A stack of four layers of electrons

Fermions with the Coulomb interaction fill parallel planes, each with density 1/(πr_s²) and a neutralizing background in that plane, with no tunnelling. In Hartree units, we bound the ground-state energy per particle, ε, for d = 2, 5 and 8.

Layer | Height z | Charge | r_s | Flavours | Principal masses
1 | 0 | −1 | 3 | 1 | 5
2 | d | −1 | 5 | 1 | 1
3 | 2d | −1 | 3 | 1 | 1, 4
4 | 3d | −1 | 4 | 1 | 1

Bounds on ε are rounded outwards (lower ones down, upper ones up). Gaps and the trial's gain come from the printed numbers.

A layer with ν flavours has kinetic energy at least t = 1/(ν m r_s²), and its Fermi sea has the exchange energy −8/(3π√ν r_s), with m the masses' geometric mean and exchange reduced by the ellipse. From above, each layer is independently a sea, a polarized sea or a crystal (a polarized determinant of Gaussians on a triangular lattice). Let x be its share of the particles.

Layer | Share x | t | Exchange | Best state | Kinetic | Potential
1 | 400/1169 | 0.0222 | −0.283 | crystal | 0.0445 | −0.3313
2 | 144/1169 | 0.0400 | −0.170 | crystal | 0.0504 | −0.1833
3 | 400/1169 | 0.0556 | −0.275 | sea | 0.0556 | −0.2747
4 | 225/1169 | 0.0625 | −0.212 | crystal | 0.0787 | −0.2292
So Σxt = 0.0436 and ε ≤ −0.218.

From below (Onsager, Lieb–Narnhofer), smear each charge of layer i, and its background, over a ball of radius Rᵢ, and let zᵢⱼ be the layers' distances. By Newton's theorem that can only lower repulsion. The smeared energy is positive, once the self-energies 3x/(5R) are added. A sheet's potential is −2πn|z|, so unsmearing the backgrounds costs xᵢ⟨|zᵢⱼ + h − h′| − zᵢⱼ⟩/r_s,j² for each ordered pair of layers, h and h′ being heights in their balls. Within a layer that's 18xR/(35r_s²). For hollow shells 3/5 and 18/35 become 1/2 and 2/3.

d = 2 | 1 | 2 | 3 | 4
R | 2.9 | 2.7 | 2.6 | 3
R/r_s | 0.97 | 0.54 | 0.87 | 0.75
self-energy | 0.0708 | 0.0274 | 0.0790 | 0.0385
own background | 0.0567 | 0.0068 | 0.0508 | 0.0186
The overlap 3–4 (2.6 + 3 > 2) costs 0.0097, 1–2 (2.9 + 2.7 > 2) costs 0.0062, 2–3 (2.7 + 2.6 > 2) costs 0.0051, 1–3 (2.9 + 2.6 > 4) costs 0.0003 and 2–4 (2.7 + 3 > 4) costs 0.0001. So ε ≥ 0.0436 − 0.2157 − 0.1329 − 0.0214, which certifies −0.327.

d = 5 | 1 | 2 | 3 | 4
R | 3.2 | 4.4 | 3.1 | 4.1
R/r_s | 1.1 | 0.88 | 1.0 | 1.0
self-energy | 0.0642 | 0.0168 | 0.0662 | 0.0282
own background | 0.0626 | 0.0111 | 0.0606 | 0.0254
The overlap 1–2 (3.2 + 4.4 > 5) costs 0.0005, 2–3 (4.4 + 3.1 > 5) costs 0.0004 and 3–4 (3.1 + 4.1 > 5) costs 0.0004. So ε ≥ 0.0436 − 0.1754 − 0.1597 − 0.0013, which certifies −0.293.

d = 8 | 1 | 2 | 3 | 4
R | 3.2 | 5.4 | 3.2 | 4.3
R/r_s | 1.1 | 1.1 | 1.1 | 1.1
self-energy | 0.0642 | 0.0137 | 0.0642 | 0.0269
own background | 0.0626 | 0.0137 | 0.0626 | 0.0266
The overlaps 1–2 and 2–3 together cost less than 0.0001. So ε ≥ 0.0436 − 0.1690 − 0.1655 − 0.0001, which certifies −0.291.

ε ≥ | d = 2 | d = 5 | d = 8
equal shells | −0.344 (R = 2.2) | −0.309 (R = 2.8) | −0.309 (R = 2.8)
unequal shells | −0.343 | −0.306 | −0.304
unequal balls | −0.327 | −0.293 | −0.291
best gap/0.262, the trial's gain over Σxt | 42% | 29% | 28%